A particle in a polyiamond of 41 triangles

·· ·· ·· ·· ·· ·· ▲A ·· ▲B ▼C ·· ·· ··
·· ·· ·· ▲D ▼E ▲F ▼G ▲H ▼I ▲J ▼K ·· ··
·· ·· ·· ▼L ▲M ▼N ▲O ▼P ▲Q ▼R ▲S ▼T ▲U
·· ▲V ▼W ▲X ▼Y ▲Z ▼a ▲b ▼c ▲d ▼e ·· ··
▲f ▼g ▲h ▼i ▲j ▼k ▲l ▼m ▲n ▼o ·· ·· ··

These equilateral triangles of side 1 are joined along their common edges. Bound the lowest eigenvalue λ₁ of the continuum −∇² with hard walls. Where is the particle?

Bounds are rounded outwards (lower ones down, upper ones up), and the tabulated levels μ are rounded down. Gaps come from the printed bounds.

The area is 41√3/4, so Faber–Krahn gives λ₁ ≥ 1.023. Along the three lattice directions, chord lengths ℓ are at most (5, 5, 4) in M, N, O, P, Y, Z, a and k; (5, 4, 4) in F, G, H, Q, b, c, l and m; (5, 4, 3) in I, R, d, n and o. Each chord costs at least π²/ℓ², |∇ψ|² is 2/3 of the three squared derivatives' sum, and no triangle, listed or not, has a smaller Σ1/ℓ² than the first, so λ₁ ≥ (2π²/3)(1/25 + 1/25 + 1/16) ≥ 0.9376.

Crouzeix–Raviart functions are linear on each triangle and match only at edge midpoints. Their lowest level μ obeys μu = 16u − 4s, where s sums u over the other edges of an edge's two triangles. By Collatz–Wielandt, the largest s/u for any positive u on the 50 inner edges bounds μ from below:

edge | u | s | s/u ≤
AG | 28 | 48 + 56 = 104 | 3.715
BC | 8 | 29 | 3.625
BI | 29 | 8 + 55 + 43 = 106 | 3.656
DE | 13 | 13 + 33 = 46 | 3.539
DL | 13 | 13 + 35 = 48 | 3.693
EF | 33 | 13 + 48 + 60 = 121 | 3.667
FG | 48 | 28 + 33 + 60 + 56 = 177 | 3.688
FN | 60 | 33 + 48 + 62 + 80 = 223 | 3.717
GH | 56 | 28 + 48 + 55 + 76 = 207 | 3.697
HI | 55 | 29 + 56 + 76 + 43 = 204 | 3.710
HP | 76 | 56 + 55 + 88 + 83 = 282 | 3.711
IJ | 43 | 29 + 55 + 25 + 49 = 158 | 3.675
JK | 25 | 43 + 49 = 92 | 3.680
JR | 49 | 43 + 25 + 68 + 45 = 181 | 3.694
LM | 35 | 13 + 62 + 55 = 130 | 3.715
MN | 62 | 60 + 35 + 55 + 80 = 230 | 3.710
MY | 55 | 35 + 62 + 45 + 62 = 204 | 3.710
NO | 80 | 60 + 62 + 88 + 87 = 297 | 3.713
OP | 88 | 76 + 80 + 87 + 83 = 326 | 3.705
Oa | 87 | 80 + 88 + 76 + 79 = 323 | 3.713
PQ | 83 | 76 + 88 + 68 + 75 = 307 | 3.699
QR | 68 | 49 + 83 + 75 + 45 = 252 | 3.706
Qc | 75 | 83 + 68 + 72 + 55 = 278 | 3.707
RS | 45 | 49 + 68 + 21 + 26 = 164 | 3.645
ST | 21 | 45 + 26 + 6 = 77 | 3.667
Se | 26 | 45 + 21 + 30 = 96 | 3.693
TU | 6 | 21 | 3.500
VW | 8 | 5 + 22 = 27 | 3.375
Vg | 5 | 8 + 3 + 6 = 17 | 3.400
WX | 22 | 8 + 45 + 27 = 80 | 3.637
XY | 45 | 55 + 22 + 27 + 62 = 166 | 3.689
Xi | 27 | 22 + 45 + 14 + 19 = 100 | 3.704
YZ | 62 | 55 + 45 + 76 + 53 = 229 | 3.694
Za | 76 | 87 + 62 + 53 + 79 = 281 | 3.698
Zk | 53 | 62 + 76 + 28 + 31 = 197 | 3.717
ab | 79 | 87 + 76 + 72 + 57 = 292 | 3.697
bc | 72 | 75 + 79 + 57 + 55 = 266 | 3.695
bm | 57 | 79 + 72 + 32 + 28 = 211 | 3.702
cd | 55 | 75 + 72 + 30 + 27 = 204 | 3.710
de | 30 | 26 + 55 + 27 = 108 | 3.600
do | 27 | 55 + 30 + 15 = 100 | 3.704
fg | 3 | 5 + 6 = 11 | 3.667
gh | 6 | 5 + 3 + 14 = 22 | 3.667
hi | 14 | 27 + 6 + 19 = 52 | 3.715
ij | 19 | 27 + 14 + 28 = 69 | 3.632
jk | 28 | 53 + 19 + 31 = 103 | 3.679
kl | 31 | 53 + 28 + 32 = 113 | 3.646
lm | 32 | 57 + 31 + 28 = 116 | 3.625
mn | 28 | 57 + 32 + 15 = 104 | 3.715
no | 15 | 27 + 28 = 55 | 3.667

So μ ≥ 16 − 4×197/53 = 60/53, from Zk. Liu's bound 1/λ₁ ≤ 1/μ + (0.1893h)² allows for what such functions miss on triangles of side h. With h = 1 it gives λ₁ ≥ 1.087. From above, take a continuous piecewise linear ψ with these values on the lattice with h = 1/2, where dots lie on the wall:

                             ·       ·   ·   ·
                           ·   ·   ·   0   ·
                 ·   ·   ·   3   ·   2   ·   ·   ·
               ·   3   5   7   8   7   5   2   ·
             ·   3   7  11  13  13  11   7   ·   ·   ·
               ·   6  12  16  17  16  12   6   2   0   ·
         ·   ·   ·   9  15  18  18  15  10   4   ·   ·   ·
       ·   1   3   7  12  16  17  15  11   6   ·
     ·   1   2   5   8  11  13  12  10   6   ·
   ·   0   1   2   4   5   7   7   6   4   ·
 ·   ·   ·   ·   ·   ·   ·   ·   ·   ·   ·

With Σψ² = 5375 and Σψψ′ = 14692 over neighbouring pairs, λ₁ ≤ 32(16125 − 14692)/(16125 + 14692) ≤ 1.489. On finer meshes, the same two methods give:

h | edges | μ | lower | upper | gap/upper | time
1/2 | 223 | 1.313 | 1.297 | 1.478 | 12% | 20 ms
1/4 | 938 | 1.3555 | 1.351 | 1.419 | 4.8% | 20 ms
1/8 | 3844 | 1.3724 | 1.371 | 1.398 | 1.9% | 70 ms
1/16 | 15560 | 1.3793 | 1.379 | 1.390 | 0.79% | 1.1 s (also bounding λ₂ to λ₅)

Given λ₂ ≥ 3.09 from the last mesh, Lehmann–Goerisch with 3253 quartic functions narrows this to 1.384352 ≤ λ₁ ≤ 1.384396.

From the largest down, the probabilities in the best trial state, and in brackets those of the Crouzeix–Raviart eigenvector at h = 1 (both uncertified), are O 10.5% (9.7%), a 10.0% (8.6%), P 9.0% (9.0%), b 7.7% (6.3%), Q 7.6% (7.4%), c 6.9% (6.0%), N 6.4% (6.2%), Z 6.1% (5.4%), H 4.1% (5.2%), Y 3.6% (3.9%), M 3.4% (3.6%), R 3.0% (3.8%) and the other 29 together 21.7% (24.9%).